Delsarte–Yudin and Cohn–Woo three-point bounds for 39 axes on ℝP⁵ with the Gaussian core exp(−2.5r²)

N = 39 undirected axes in ℝ⁶ act as classical particles. Two at an angle θ have the distance r = sin θ. The energy E sums exp(−2.5r²) over all 741 pairs, and E₀ is its minimum.

Bounds are rounded outwards (lower ones down, upper ones up). The percentages that pairs and triples leave or close come from the printed bounds.

With t = cos²θ, a pair has f(t) = exp(2.5t − 2.5). The zonal polynomials of ℝP⁵ are P₁ = (6t − 1)/5, P₂ = (80t² − 48t + 3)/35, P₃ = (112t³ − 120t² + 30t − 1)/21, P₄ = (2304t⁴ − 3584t³ + 1680t² − 240t + 5)/165, … By the addition theorem, each structure factor S_k = 1 + (2/39) Σ_pairs P_k(t) is a sum of squares. For h = Σ c_k P_k,
E = 760.5 c₀ − 19.5 h(1) + Σ_pairs (f − h) + 19.5 Σ_(k≥1) c_k S_k,
so E₀ ≥ 760.5 c₀ − 19.5 h(1) if h ≤ f and c₁, c₂, … ≥ 0.

Where should h touch f? The uniform moments are ⟨t^j⟩ = 1/6, 1/16, 1/32, … If S₁ to S_m vanished, a particle's 38 partners would have Σ t^j = 39⟨t^j⟩ − 1 = 11/2, 23/16, 7/32, … up to j = m. Rule m, the Gauss or Radau quadrature for these sums, puts w partners at each root t of a polynomial. As f's derivatives are nonnegative, its Hermite interpolant there is an h ≤ f. Each has c_k ≥ 0, and proves E₀ ≥ 19.5 Σ w f. The last column is the rule's own 1 + Σ w P_(m+1)(t), which no real configuration can make negative. All entries are calculated from the unrounded t and w.
m | polynomial | t (w) | f(t) | lower bound | S_(m+1)
1 | 76t − 11 | 0.145 (38) | 0.1179 | 87.34 | −1.5
2 | t(88t − 23) | 0 (16.96), 0.261 (21.04) | 0.08208, 0.1578 | 91.883 | 0.84
At m = 3, 480t² − 8t − 17 has a root outside (0, 1). Rule 2 has S₄ = 2.0, S₅ = 0.049, S₆ = 1.4, S₇ = 1.0, S₈ = 0.90, and nothing negative up to k = 14, so by duality those degrees add nothing.

For an explicit h of degree 2, round the nodes to 0, 0.25, 0.25 (doubled where h is tangent). Calculated unrounded and shown to 6 decimals, f's divided differences are
order 0: 0.082085, 0.153355, 0.153355
order 1: 0.28508, 0.383387
order 2: 0.39323
h = 0.082085 + 0.28508t + 0.39323t(t − 0.25)
= 0.082085 + 0.186772t + 0.39323t²
= 0.137791 + 0.352259 P₁ + 0.172038 P₂.
Here f − h = t(t − 0.25)² f⁽³⁾(ξ)/6 ≥ 0, h(1) = 0.662088 and E₀ ≥ 91.87.

Could real particles follow rule 2? Call its shells A, B. The polynomials ℓ_a = Σ ℓ_ak P_k that are 1 on shell a and 0 on the others are 0.3623 − 3.1884 P₁, 0.6377 + 3.1884 P₁. Sums of their products would be uniform averages, so a pair in shell c, at t, would carry 39 Σ ℓ_ak ℓ_bk P_k(t)/n_k − ℓ_a(1)δ_bc − ℓ_b(1)δ_ac triangles with the other sides a and b, where n_k = 1, 20 counts harmonics. The table uses the unrounded t and ℓ.
ab on c | Gram determinant (best signs) | count
AA on A | 1 | 6.807
AB on A | 0.739 | 9.149
BB on A | 0.477 | 11.894
AA on B | 0.739 | 7.372
AB on B | 0.477 | 9.584
BB on B | 0.483 | 10.459
The counts aren't all integers.

For three distinct particles x, y, z let u = x·y, v = x·z, p = y·z − uv and q = (1 − u²)(1 − v²). The zonal polynomials of the azimuths about x become Q₀ = 1, Q₁ = p, Q₂ = (5p² − q)/4, Q₃ = (7p³ − 3pq)/4, Q₄ = (21p⁴ − 14p²q + q²)/8, Q₅ = (33p⁵ − 30p³q + 5pq²)/8, … Averaged over triples, for i, j of the parity of k, M_k[i, j] = 37⟨u^i v^j Q_k⟩ + ⟨u^(i+j) (1 − u²)^k⟩ is positive semidefinite, by the same addition theorem, and the Gram determinant requires q ≥ p². A semidefinite program adds this up to total degree D, and interval arithmetic verifies its bound.
D | moments | nearest shells t (w) with w > 0.06, uncertified | lower bound | seconds
8 | 14 | 0 (17), 0.26 (21) | no gain | 0.2
12 | 33 | 0 (16.5), 0.07 (0.8), 0.26 (20.6), 0.35 (0.1) | 91.899 | 0.2
16 | 63 | 0.01 (17.4), 0.26 (20.6) | 91.922 | 0.5
20 | 107 | 0.0005 (16.4), 0.12 (1.8), 0.27 (19.8) | 91.927 | 3.7
24 | 168 | 0.001 (16.6), 0.17 (2.6), 0.27 (18.7) | 91.928 | 28
At D = 16 the partners aren't all resolved into sharp shells. Each t is a group's mean, and the rms spread about the means is 0.02.

The best of 1000 numerical descents has, numerically, 3 kinds of site (24 + 12 + 3). Its pairs lie at t = 0 (×222), 0.007 (×96), 0.026 (×12), 0.176 (×72), 1/4 (×147), 0.290 (×144), 0.315 (×48), where f = 0.08208, 0.08343, 0.08760, 0.1274, 0.1534, 0.1696, 0.1802 (at the unrounded t). Its verified energy gives 91.928 ≤ E₀ ≤ 92.075. Random positions average 105.61, so the correlation energy (the amount that the upper bound saves) is 13.54. Pairs alone leave 1.4% of the correlation energy. Triples close 0% of that at D = 8, 8.3% at D = 12, 20.3% at D = 16, 22.9% at D = 20 and 23.4% at D = 24, leaving 1.1%.

At D = 16 the gain over pairs (uncertified) falls to 89% without q ≥ p², 95% without M₀, 48% without M₁, 8% without M₂, 45% without M₃, 79% without M₄ and 71% without M₅. These tests don't cover the other constraints. At D = 24, S₁ to S₄ are 0, 0.00054, 0.87, 1.9 in the relaxed optimum (where 0 means under 10⁻⁴) and 9.7×10⁻⁵, 0.033, 0.86, 1.9 in the trial. On the trial, the certificate's slack comes from M₂ (39%), M₅ (22%), M₃ (20%), penalized triangles (7%), M₄ (7%) and smaller terms (5%).